Casimir inequalities for a spin-(½, 1, ½, 3/2) Heisenberg branched chain with four sites and one pendant spin per cell

Each cell n ∈ ℤ has spins aₙ, bₙ, cₙ and dₙ of lengths ½, 1, ½ and 3/2 (ħ = 1), and

H = Σₙ [aₙ·bₙ + aₙ·aₙ₊₁ + bₙ·cₙ + cₙ·dₙ].

Bound the ground-state energy per cell, e, in exact rationals by adding angular momenta.

Bounds and percentage ranges are rounded outwards (lower ends down, upper ends up), but a fraction's decimal after ≈ is rounded to the nearest. The gap and percentages come from the printed bounds.

Averaged over n, let x = ⟨aₙ·bₙ⟩, y = ⟨aₙ·aₙ₊₁⟩, z = ⟨bₙ·cₙ⟩ and u = ⟨cₙ·dₙ⟩, so that e = x + y + z + u. A block here is two groups of spins, with one coupling inside each and one between them. The pairs in a group of total length A add up to [A(A + 1) − Σs(s + 1)]/2, and groups of lengths A ≥ B have a scalar product in [−B(A + 1), AB]. A block's lowest level is a linear inequality on the means, and a linear program combines these.

Single bonds give x ≥ −1, y ≥ −3/4, z ≥ −1 and u ≥ −5/4, so e ≥ −1 − 3/4 − 1 − 5/4 = −4.

Blocks of three spins:
- a₁·(b₁ + a₂) ≥ −½×(3/2 + 1), so x + y ≥ −5/4 (the last optimum had −7/4).
- c₁·(b₁ + d₁) ≥ −½×(5/2 + 1), so z + u ≥ −7/4 (was −9/4).
Then e = (x + y) + (z + u) ≥ −5/4 − 7/4 = −3. An optimal point is x = −1, y = −1/4, z = −1, u = −3/4. Such blocks of four, five or six gain nothing in x, y, z and u alone.

All two-group blocks of up to six among nine consecutive spins (ordered a₁, b₁, c₁, d₁, a₂, …), with 26 unknowns, stay at −3.

From above, take products of blocks in which two groups at full length are coupled to their least total spin. The projection theorem gives the moments, and a bond between blocks has their product. Periods of 1 and 2 cells were searched.
- Single spins, repeated every two cells: point a₁, c₁, b₂, d₂ up and b₁, d₁, a₂, c₂ down. Then x = −1/2, y = −1/4, z = −1/2 and u = −3/4, so e ≤ −2.
- Pairs, repeated every two cells: couple b₁ with a₁ to total spin ½, pointing up, so that ⟨a₁·b₁⟩ = −1, ⟨bᶻ₁⟩ = 2/3 and ⟨aᶻ₁⟩ = −1/6; likewise b₂ with a₂, pointing down; couple d₁ with c₁ to total spin 1, pointing up, so that ⟨c₁·d₁⟩ = −5/4, ⟨dᶻ₁⟩ = 5/4 and ⟨cᶻ₁⟩ = −1/4; likewise d₂ with c₂, pointing down. Then x = −1, y = −1/36, z = −1/6 and u = −5/4, so e ≤ −22/9 ≈ −2.4444.
- Up to five spins, repeated every two cells: couple b₁ + d₁ (spin 5/2) with a₁ + c₁ (spin 1) to total spin 3/2, pointing up, so that, for example, ⟨a₁·b₁⟩ = −7/10, ⟨a₁·d₁⟩ = −21/20, ⟨bᶻ₁⟩ = 21/25, ⟨dᶻ₁⟩ = 63/50 and ⟨aᶻ₁⟩ = −3/10; likewise b₂ + d₂ with a₂ + c₂, pointing down. Then x = −7/10, y = −9/100, z = −7/10 and u = −21/20, so e ≤ −127/50 = −2.54.

Numerically, locally translation-invariant density matrices on 9 spins certify e ≥ −2.842 (3 s for the best cluster tried), and a matrix-product state of bond dimension 32 certifies e ≤ −2.815 (2 s). The gap between the rational bounds −3 and −127/50 is 0.460, about 16% of |e| ≈ 2.815. By the numerical bounds, the rational lower bound's own error is 34 to 41% of that gap.

The matrix-product state has x = −0.861, y = −0.240, z = −0.642 and u = −1.072 (uncertified). Its excess over −3 is the sum of each inequality's slack times its multiplier:

inequality | slack | multiplier | product
x + y ≥ −5/4 | 0.149 | 1 | 0.149
z + u ≥ −7/4 | 0.036 | 1 | 0.036

These products, from the rounded means, add up to 0.185.

With coupling J on the u bonds, e = x + y + z + Ju. The inequalities above give:

J | optimal x, y, z, u | e ≥
0 to 1 | −1, −1/4, −1, −3/4 | −9/4 − (3/4)J
1 to 4 | −1, −1/4, −1/2, −5/4 | −7/4 − (5/4)J